The anatomy of a DQG certificate for quartet LiC, (5e, 8o)

The bond length is set to 1.87 Å. H is the Coulomb Hamiltonian of 5 electrons in the 8 natural orbitals of a ⁴A₂ CASSCF/6-31G solution, with 2 inner orbitals (2 a₁) kept full. This finite model is defined by its integrals in double precision, and its lower bounds say nothing about the continuum.

Orbitals (C2v labels; main atomic weights; outer means beyond the valence shells):
1 (a₁): σ on C; C 2s 86%, Li 2s 9%
2 (a₁): C 2pσ
3 (b₁), 4 (b₂): C 2pπ
5 (a₁): σ*; Li 2s 37%, Li 2p 24%, non-valence 26%
6 (b₁), 7 (b₂): partly outer C pπ
8 (a₁): outer σ

The determinant Φ with occupations |21110000⟩ and unpaired spins up lies at −45.1732 hartree. E is H's lowest quartet eigenvalue, in millihartree (mEh) from there, and −E will be called the correlation energy. Which spin and symmetry blocks of the D, Q and G conditions carry the lower bound, and which squares hold its slack?

Energy bounds are rounded outwards (lower ones down, upper ones up). The gaps and percentages that follow come from the printed numbers, except the channels' shares in Φ and Ψ, which are rounded to add up to 100%.

⟨H⟩ is linear in the one- and two-electron density matrices (the moments), so its minimum under conditions that every state obeys is a lower bound, here certified in interval arithmetic. The minimizing moments are called the optimum. With annihilators a, occupations n = a†a and their total N, ⟨B†B⟩ ≥ 0 for any linear combination B of monomials aa (D), a†a† (Q) or a†a (G). For aaa (T1) or a†aa (T2), the three-electron terms cancel in ⟨B†B + BB†⟩ ≥ 0. T2′ is ⟨B†B + CC†⟩ ≥ 0, where C is of type a†aa and B adds single annihilators to it. The moments are averaged over the quartet (Φ's and Ψ's below, too), and obey the sum rules ⟨S²⟩ = 15/4 and ⟨X(N − 5)⟩ = 0 for X = 1 or a†a. So the 5 electrons form 5/2 singlet and 15/2 triplet pairs, and the 11 holes 16 and 39. The singlet operators are P(p,q) = (a_p↑a_q↓ + a_q↑a_p↓)/√2, P(p,p) = a_p↑a_p↓ and C(p,q) = (a†_p↑a_q↑ + a†_p↓a_q↓)/√2, and the triplets are represented by R(p,q) = a_p↑a_q↑ and M(p,q) = a†_p↑a_q↓. Each condition thus splits into a singlet and a triplet channel, which are matrices with a row for each operator.

Full CI (144 ⁴A₂ functions) gives a state Ψ with the leading weights |21110000⟩ 0.971, |11011100⟩ 0.0037, |11101010⟩ 0.0037, |21000110⟩ 0.0034, |01112000⟩ 0.0023, |20010101⟩ 0.0018 and occupations 1.974, 0.992, 0.991, 0.991, 0.019, 0.013, 0.013, 0.008. Ψ proves E ≤ −43.267 and is numerically exact, so a lower bound's gap to that is its own slack. DQG gives E ≥ −58.58 in 0.1 s, a gap of 15.313 mEh, or 35% of the correlation energy.

The multipliers found write H − L = Σ w B†B, with L the bound and w ≥ 0 in mEh, up to the sum rules and the spin average. So in Φ the squares add up to −L = 58.58 mEh. These are the largest, with the leading terms of each normalized B (all such details are uncertified).
block | terms of B that annihilate Φ | its other terms | w | ⟨B†B⟩ in Φ | product
G singlet A₁ | 0.51 C(1,5) − 0.44 C(3,6) + 0.44 C(4,7) + … | −0.12 C(6,3) + 0.12 C(7,4) − 0.09 C(8,2) + 0.08 C(5,1) + 0.06 C(5,2) + … | 1192 | 0.027 | 32.2
D singlet A₁ | 0.48 P(8,8) + 0.37 P(6,6) + 0.37 P(7,7) + … | 0.08 P(1,1) − 0.05 P(1,2) | 463 | 0.0073 | 3.38
G triplet A₁ | 0.60 M(1,5) + 0.42 M(2,8) + 0.31 M(3,6) + … | 0.05 M(6,3) − 0.05 M(7,4) + 0.04 M(8,2) − 0.04 M(5,2) − 0.03 M(2,1) + … | 451 | 0.0054 | 2.44
Q singlet A₁ | 0.72 P†(1,1) + 0.40 P†(3,3) + 0.40 P†(4,4) + … | −0.06 P†(3,6) + 0.06 P†(4,7) + 0.04 P†(2,5) + 0.04 P†(5,5) − 0.03 P†(2,8) + … | 282 | 0.0071 | 2.00
That is 68% of the sum.

In Ψ they add up to the gap, and the bound would be exact if every B annihilated Ψ. These are the largest there.
block | terms of B that annihilate Φ | its other terms | w | ⟨B†B⟩ in Ψ | product
Q singlet A₁ | 0.72 P†(1,1) + 0.40 P†(3,3) + 0.40 P†(4,4) + … | −0.06 P†(3,6) + 0.06 P†(4,7) + 0.04 P†(2,5) + 0.04 P†(5,5) − 0.03 P†(2,8) + … | 282 | 0.0061 | 1.72
G triplet A₁ | 0.60 M(1,5) + 0.42 M(2,8) + 0.31 M(3,6) + … | 0.05 M(6,3) − 0.05 M(7,4) + 0.04 M(8,2) − 0.04 M(5,2) − 0.03 M(2,1) + … | 451 | 0.0035 | 1.58
G singlet A₁ | 0.51 C(1,5) − 0.44 C(3,6) + 0.44 C(4,7) + … | −0.12 C(6,3) + 0.12 C(7,4) − 0.09 C(8,2) + 0.08 C(5,1) + 0.06 C(5,2) + … | 1192 | 0.0012 | 1.43
G singlet B₁ | 0.71 C(1,3) − 0.50 C(1,6) − 0.31 C(5,6) + … | 0.06 C(3,1) + 0.05 C(5,3) − 0.04 C(6,1) + 0.04 C(6,2) + … | 384 | 0.0025 | 0.960
That is 37% of the sum.

Each channel's share of those two sums, over all its squares before rounding, and the bound without it:
channel | rows | in Φ | in Ψ | E ≥ without it | factor on the gap
D singlet | 36 | 16% | 16% | −83.3 | ×2.61
D triplet | 28 | 4% | 14% | −65.3 | ×1.44
Q singlet | 36 | 3% | 11% | −80.9 | ×2.46
Q triplet | 28 | < 1% | < 1% | −58.58 | ×1.00
G singlet | 64 | 66% | 37% | −205.0 | ×10.6
G triplet | 64 | 11% | 22% | −60.67 | ×1.14

Without the G singlet, the optimum violates G, for example on orbitals 2 [C 2pσ] and 3 [C 2pπ]. Take B₁ = a†₂↑a₃↑ and B₂ = a†₂↓a₃↓.
rounded mean of | Ψ | optimum
B₁†B₁ = (1−n₂↑)n₃↑ = n₃↑ − n₂↑n₃↑ | 0.167 | 0.128
B₂†B₂ = (1−n₂↓)n₃↓ = n₃↓ − n₂↓n₃↓ | 0.167 | 0.128
B₁†B₂ = a†₃↑a₂↑a†₂↓a₃↓ = −a†₂↓a†₃↑a₃↓a₂↑ | −0.163 | −0.158
In the last column the cross term's size exceeds the Cauchy–Schwarz limit √(0.128×0.128) = 0.128. For B = B₁ + B₂, ⟨B†B⟩ = 0.128 + 0.128 − 2×0.158 = −0.060, against 0.008 in Ψ.

Without the D singlet, the optimum violates D, for example on orbitals 3 [C 2pπ] and 6 [partly outer C pπ]. Take B₁ = a₃↓a₃↑ and B₂ = a₆↓a₆↑.
rounded mean of | Ψ | optimum
B₁†B₁ = n₃↑n₃↓ | 0.001 | 0.003
B₂†B₂ = n₆↑n₆↓ | 0.000 | −0.006
B₁†B₂ = a†₃↑a†₃↓a₆↓a₆↑ | 0.000 | −0.058
The last column's −0.006 for B₂ is already impossible, and the cross term makes it worse. For B = B₁ + B₂, ⟨B†B⟩ = 0.003 − 0.006 − 2×0.058 = −0.119, against 0.001 in Ψ.

Without the Q singlet, the optimum violates Q, for example on orbitals 1 [σ on C] and 3 [C 2pπ]. Take B₁ = a†₁↑a†₁↓ and B₂ = a†₃↑a†₃↓.
rounded mean of | Ψ | optimum
B₁†B₁ = (1−n₁↑)(1−n₁↓) = 1 − n₁↑ − n₁↓ + n₁↑n₁↓ | 0.006 | 0.018
B₂†B₂ = (1−n₃↑)(1−n₃↓) = 1 − n₃↑ − n₃↓ + n₃↑n₃↓ | 0.011 | 0.009
B₁†B₂ = a₁↓a₁↑a†₃↑a†₃↓ = a†₃↑a†₃↓a₁↓a₁↑ | 0.000 | −0.097
In the last column the cross term's size exceeds the Cauchy–Schwarz limit √(0.018×0.009) = 0.013. For B = B₁ + B₂, ⟨B†B⟩ = 0.018 + 0.009 − 2×0.097 = −0.167, against 0.017 in Ψ.

Without the D triplet, the optimum violates D, for example on orbitals 1 [σ on C] and 5 [σ*]. For B = a₅↑a₁↑, B†B = n₁↑n₅↑ has the mean 0.002 in Ψ, but −0.006 in that optimum.

Without the G triplet, the optimum violates G, for example on orbital 1 [σ on C]. For B = a†₁↑a₁↓, B†B = (1−n₁↑)n₁↓ = n₁↓ − n₁↑n₁↓ has the mean 0.008 in Ψ, but −0.015 in that optimum.

Dropping a single symmetry block of G gives these lower bounds, and factors on the gap.
symmetry | rows | singlet | triplet
A₁ | 24 | −192.8 (×9.77) | −60.63 (×1.13)
A₂ | 8 | −60.03 (×1.09) | −58.58 (×1.00)
B₁ | 16 | −64.1 (×1.36) | −59.05 (×1.03)
B₂ | 16 | −64.1 (×1.36) | −59.05 (×1.03)

Adding three-index channels to DQG, one at a time:
added | rows | E ≥ | gap closed | seconds
T1 doublet | 168 | −54.72 | 25% | 0.2
T1 quartet | 56 | −58.58 | 0% | 0.1
T2′ doublet | 520 | −44.169 | 94% | 1.0
T2′ quartet | 224 | −56.10 | 16% | 0.2
all four | 968 | −44.169 | 94% | 1.3